Sums of squares for a spin-½ chain with XYY, YYX and Z terms

Each site n ∈ ℤ has a spin ½, with Pauli matrices Xₙ, Yₙ, Zₙ, and

H = Σₙ [−XₙYₙ₊₁Yₙ₊₂ − YₙYₙ₊₁Xₙ₊₂ + 0.25 Zₙ].

Bound the ground-state energy per site, e, by writing H as a constant plus squares.

Bounds are rounded outwards (lower ones down, upper ones up), but values after ≈ are rounded to the nearest. Gaps come from the printed numbers.

Term by term, e ≥ −2.25. Anticommuting terms do better, with a term shared among its translates where that helps: (−(1/3)X₁Y₂Y₃ − (1/3)X₂Y₃Y₄ − (1/3)X₃Y₄Y₅ + 0.25Z₃)² = 19/48 and (−(1/3)Y₁Y₂X₃ − (1/3)Y₂Y₃X₄ − (1/3)Y₃Y₄X₅)² = 1/3, so e ≥ −√(19/48) − √(1/3) ≥ −1.207.

A square A†A has a nonnegative mean, and a Pauli string's lies in [−1, 1]. Write ≃ for equality once summed over translates.
A = 9 + 2Z₃ − 5Y₁Y₂X₃ − 5Y₂Y₃X₄ − 5Y₃Y₄X₅ has A†A = 160 + 36Z₃ − 90Y₁Y₂X₃ − 90Y₂Y₃X₄ − 90Y₃Y₄X₅ ≃ 160 + 36Z₁ − 270Y₁Y₂X₃.
B = 5 + Z₃ − 3X₁Y₂Y₃ − 3X₂Y₃Y₄ − 3X₃Y₄Y₅ has B†B = 53 + 10Z₃ − 30X₁Y₂Y₃ − 30X₂Y₃Y₄ − 30X₃Y₄Y₅ ≃ 53 + 10Z₁ − 90X₁Y₂Y₃.
The summand of H is then ≃ (1/270) A†A + (1/90) B†B − 319/270 + (1/180) Z₁, so e ≥ −319/270 − 1/180 = −641/540 ≈ −1.1870.

Matrix-product states of bond dimension χ give e ≤ −0.981 (χ = 2), −1.032 (χ = 4), −1.053 (χ = 8) and −1.054 (χ = 16 to 32). From its unrounded means, the best has ⟨A†A⟩ = 16.8 and ⟨B†B⟩ = 5.98. With their weights these contribute 0.062 + 0.066 = 0.128 to its excess of about 0.133 over −641/540, and the leftover strings the rest. The best product state found has −0.783, which puts the correlation energy at about 0.271. Gaps to −1.054 below are fractions of that.

A semidefinite program finds the best squares built from all strings, of limited length, in a window of sites, with leftover terms of H bounded by their size:

most factors | most sites spanned | window | strings | e ≥ | gap | time
1 | 1 | 4 | 13 | −2.25 | 441% | 0.01 s
1 | 1 | 12 | 37 | −2.25 | 441% | 0.01 s
2 | 2 | 4 | 40 | −1.434 | 140% | 0.02 s
2 | 2 | 10 | 112 | −1.426 | 137% | 0.04 s
2 | 3 | 6 | 100 | −1.247 | 71% | 0.04 s
3 | 3 | 4 | 112 | −1.426 | 137% | 0.03 s
3 | 3 | 6 | 208 | −1.182 | 47% | 0.1 s
2 | 3 | 10 | 184 | −1.238 | 68% | 0.1 s
3 | 3 | 8 | 304 | −1.155 | 37% | 0.5 s
3 | 3 | 12 | 496 | −1.150 | 35% | 4 s
3 | 4 | 6 | 397 | −1.182 | 47% | 0.5 s
4 | 4 | 6 | 640 | −1.182 | 47% | 2 s

So −1.150 ≤ e ≤ −1.054. The lower bound comes from the row (3, 3, 12), by a separate certificate that is not printed.

uncertified mean | best row's optimum | trial state
XₙYₙ₊₁Yₙ₊₂ | 0.556 | 0.483
YₙYₙ₊₁Xₙ₊₂ | 0.556 | 0.483
Zₙ | −0.147 | −0.358